A particle in a convex heptagon

The vertices are A(0, 0), B(4, 0), C(9, 2), D(10, 4), E(10, 7), F(4, 8) and G(1, 8). Bound the lowest eigenvalue λ of the continuum −∇² with hard walls.

Bounds are rounded outwards (lower ones down, upper ones up), and mean energies are rounded up. Gaps and errors come from the printed bounds.

Each side has a linear function d that vanishes on it, and a point's distance from it is d/|∇d|.

side | function | length | value at (5, 4) | length/distance
AB | d₁ = y | 4 | 4 | 1
BC | d₂ = 5y + 8 − 2x | √29 | 18 | 29/18
CD | d₃ = y + 16 − 2x | √5 | 10 | 1/2
DE | d₄ = 10 − x | 3 | 5 | 3/5
EF | d₅ = 52 − x − 6y | √37 | 23 | 37/23
FG | d₆ = 8 − y | 3 | 4 | 3/4
GA | d₇ = 8x − y | √65 | 36 | 65/36

The area is S = 65, the perimeter P = 31.766, and the last column adds up to Q = 7.8754. As 49d₂ + 38d₅ + 17d₇ = 2368, the inradius is R ≤ 2368/(49√29 + 38√37 + 17√65) ≤ 3.747. With j = 2.4048255… the first zero of J₀, the classical inequalities for convex regions give:

name | inequality | bound
Hersch | λ ≥ (π/2R)² | 0.1757
Makai | λ ≥ (πP/4S)² | 0.1473
Faber–Krahn | λ ≥ πj²/S | 0.2795
Pólya–Szegő | λ ≤ j²Q/2S | 0.3504
Pólya | λ ≤ (πP/2S)² | 0.5894

Next, |∇ψ|² = (∂yψ)² + (∂xψ)². The longest chords in these directions are 8×(0, 1) (between G and (1, 0)) and (19/2)×(1, 0) (between D and (1/2, 4)). On a chord t×v, the squared derivative along v costs at least π²/t², so λ ≥ π²(1/64 + 4/361) ≥ 0.2635.

Barta's bound is the infimum of −∇²φ/φ for a positive φ. With φ = d₁^0.4 d₂^0.6 d₃^0.4 d₄^0.5 d₅^0.9 d₆^0.1 d₇^0.9 that ratio is

0.24/d₁² + 6.96/d₂² + 1.2/d₃² + 0.25/d₄² + 3.33/d₅² + 0.09/d₆² + 5.85/d₇² − 2.4/(d₁d₂) − 0.32/(d₁d₃) + 4.32/(d₁d₅) + 0.08/(d₁d₆) + 0.72/(d₁d₇) − 4.32/(d₂d₃) − 1.2/(d₂d₄) + 30.24/(d₂d₅) + 0.6/(d₂d₆) + 22.68/(d₂d₇) − 0.8/(d₃d₄) + 2.88/(d₃d₅) + 0.08/(d₃d₆) + 12.24/(d₃d₇) − 0.9/(d₄d₅) + 7.2/(d₄d₇) − 1.08/(d₅d₆) + 3.24/(d₅d₇) − 0.18/(d₆d₇).

Exact Bernstein coefficients on 23 triangles show it to be at least 0.224. At (5.3, 3.9), where d = (3.9, 16.9, 9.3, 4.7, 23.3, 4.1, 38.5), it is 0.2246. This bound is below Faber–Krahn's.

Crouzeix–Raviart elements prove λ₂ ≥ 0.660, so Temple's bound is mean − variance/(0.660 − mean). The trial states are d₁d₂d₃d₄d₅d₆d₇ times a polynomial. The mean energy and variance below belong to the polynomial that is best for Temple, and Rayleigh's upper bound has its own.

degree | terms | mean | variance | Temple | Rayleigh | gap/Rayleigh | time
0 | 1 | 0.4269 | 0.165 | no bound | 0.4269 | – | 9 ms
1 | 3 | 0.3589 | 0.08694 | 0.0701 | 0.3523 | 80% | 9 ms
2 | 6 | 0.3577 | 0.08236 | 0.0852 | 0.3320 | 74% | 10 ms
4 | 15 | 0.3514 | 0.07256 | 0.1162 | 0.3185 | 64% | 20 ms
6 | 28 | 0.3420 | 0.0609 | 0.1504 | 0.3145 | 52% | 40 ms
8 | 45 | 0.3348 | 0.05174 | 0.1756 | 0.3131 | 44% | 60 ms

Lehmann–Goerisch with 971 quintic finite-element functions gives 0.3118265 ≤ λ ≤ 0.3118267. Measured from the latter, Temple's error at degree 8 is about 110 times Rayleigh's. At F, with 170.5°, ψ grows as r^1.06, but these polynomials as r².